Density inequalities against level counting for Cn

In atomic units and in the continuum, 112 electrons around a fixed charge 112 have H = Σ (pᵢ²/2 − 112/rᵢ) + Σ 1/rᵢⱼ, with 6216 pairs. Bound the lowest energy E.

Final and intermediate bounds are rounded outwards (lower ones down, upper ones up) unless marked ≈, with the constant K rounded down. Gaps come from the printed bounds.

1. No repulsion. The kinetic energy at density ρ is at least K∫ρ^(5/3) (Lieb–Thirring), with K = 2.23 (Frank, Hundertmark, Jex and Nam), and Kρ^(5/3) − Wρ ≥ −cW₊^(5/2) with c = 0.4(0.6/K)^(3/2). Here c ≤ 0.0559. Write 112/r = W + 112/0.42, so that W > 0 only for r < 0.42 and ∫W₊^(5/2) = (5π²/4)·112^(5/2)·√0.42 ≤ 1062000. Then E ≥ −0.0559·1062000 − 112·112/0.42 ≥ −89240.

2. Screening. By Lieb and Oxford, Σ 1/rᵢⱼ averages at least the Hartree energy D less 1.68∫ρ^(4/3). Since 1.68ρ^(4/3) ≤ 0.05ρ^(5/3) + 0.84²ρ/0.05, that costs 0.84²·112/0.05 ≤ 1581 and leaves K = 2.18, with c ≤ 0.0578. By convexity D ≥ ∫ρu/r − ½∫u′²dr for any u(r) with u(0) = 0.
Take u = 112 − 112(1 − x)² for x = r/0.38 below 1, and u = 112 beyond. Then (112 − u)/r = W, with W = 112(1 − x)²/r inside and W = 0 outside.
½∫u′²dr = (112²·4/3)/0.76 ≤ 22010 and ∫W₊^(5/2) = 4π·(512/693)·112^(5/2)·√0.38 ≤ 759800, so
E ≥ −0.0578·759800 − 22010 − 1581 ≥ −67510.
With u = 112 − 112e^(−6.7r) the potential left over has rW = 112e^(−6.7r).
½∫u′²dr = 112²·6.7/4 ≤ 21020 and ∫W₊^(5/2) = 4π·112^(5/2)·√(π/16.75) ≤ 722500, so
E ≥ −0.0578·722500 − 21020 − 1581 = −128723/2 ≥ −64370.

3. Counting levels instead. Without repulsion the electrons fill the shells −6272/n² as 2, 8, 18, 32, 50, 2, and E ≥ −6272·(2 + 8/4 + 18/9 + 32/16 + 50/25 + 2/36) = −567616/9 ≥ −63070.

4. A trial state. For this bound, take the filling 1s² 2p⁶ 2s² 3d¹⁰ 3s² 3p⁶ 4f¹⁴ 4s² 4p⁶ 4d¹⁰ 5g¹⁸ 5s² 5p⁶ 5d¹⁰ 5f¹⁴ 6h², which needn't be the atom's own. Average over determinants and drop exchange. By Newton's theorem each pair repels by at most ⟨1/r⟩ of its later member, so each subshell sees a point charge Z* and can be hydrogenic. Within a nodeless one there is a further factor 1 − C(4n, 2n)/16ⁿ, at most 5/8 for 1s, 0.73 for 2p, 0.78 for 3d, 0.81 for 4f, 0.83 for 5g and 0.84 for 6h. Some combination of hydrogenic 4f and 5f is orthogonal to the 4f already chosen, and serves as 5f with energy at most −Z*²/50; likewise for 2s, 3s, 3p, 4s, 4p, 4d, 5s, 5p and 5d.
1s²: Z* = 112 − 5/16 = 111.6875, energy −2·111.6875²/2 ≤ −12474
2p⁶: Z* = 112 − 2 − 2.5·0.73 = 108.175, energy −6·108.175²/8 ≤ −8776
2s²: Z* = 112 − 8 − 0.5 = 103.5, energy −2·103.5²/8 ≤ −2678
3d¹⁰: Z* = 112 − 10 − 4.5·0.78 = 98.49, energy −10·98.49²/18 ≤ −5389
3s²: Z* = 112 − 20 − 0.5 = 91.5, energy −2·91.5²/18 ≤ −930
3p⁶: Z* = 112 − 22 − 2.5 = 87.5, energy −6·87.5²/18 ≤ −2552
4f¹⁴: Z* = 112 − 28 − 6.5·0.81 = 78.735, energy −14·78.735²/32 ≤ −2712
4s²: Z* = 112 − 42 − 0.5 = 69.5, energy −2·69.5²/32 ≤ −301
4p⁶: Z* = 112 − 44 − 2.5 = 65.5, energy −6·65.5²/32 ≤ −804
4d¹⁰: Z* = 112 − 50 − 4.5 = 57.5, energy −10·57.5²/32 ≤ −1033
5g¹⁸: Z* = 112 − 60 − 8.5·0.83 = 44.945, energy −18·44.945²/50 ≤ −727
5s²: Z* = 112 − 78 − 0.5 = 33.5, energy −2·33.5²/50 ≤ −44
5p⁶: Z* = 112 − 80 − 2.5 = 29.5, energy −6·29.5²/50 ≤ −104
5d¹⁰: Z* = 112 − 86 − 4.5 = 21.5, energy −10·21.5²/50 ≤ −92
5f¹⁴: Z* = 112 − 96 − 6.5 = 9.5, energy −14·9.5²/50 ≤ −25
6h²: Z* = 112 − 110 − 0.5·0.84 = 1.58, energy −2·1.58²/72 ≤ −0.069
The sum is −38641.069, and rounding up, E ≤ −38640.

Result: −63070 ≤ E ≤ −38640. Relative to the trial state's total binding, 38640, the gaps are 131% (Lieb–Thirring), 74.7% (quadratic screening), 66.6% (exponential screening) and 63.2% (bare shells). A numerical mean field gives −40940 (uncertified), 22130 above the lower bound and 2300 below the upper. Steps 1 and 3 bound the same operator, and step 1 is 26170 lower. With its radius retuned it scales as 1/K, so the semiclassical K = 2.871 would give −89240·2.23/2.871 ≈ −69300. Screening wins back 24870, which is less than that loss of 26170.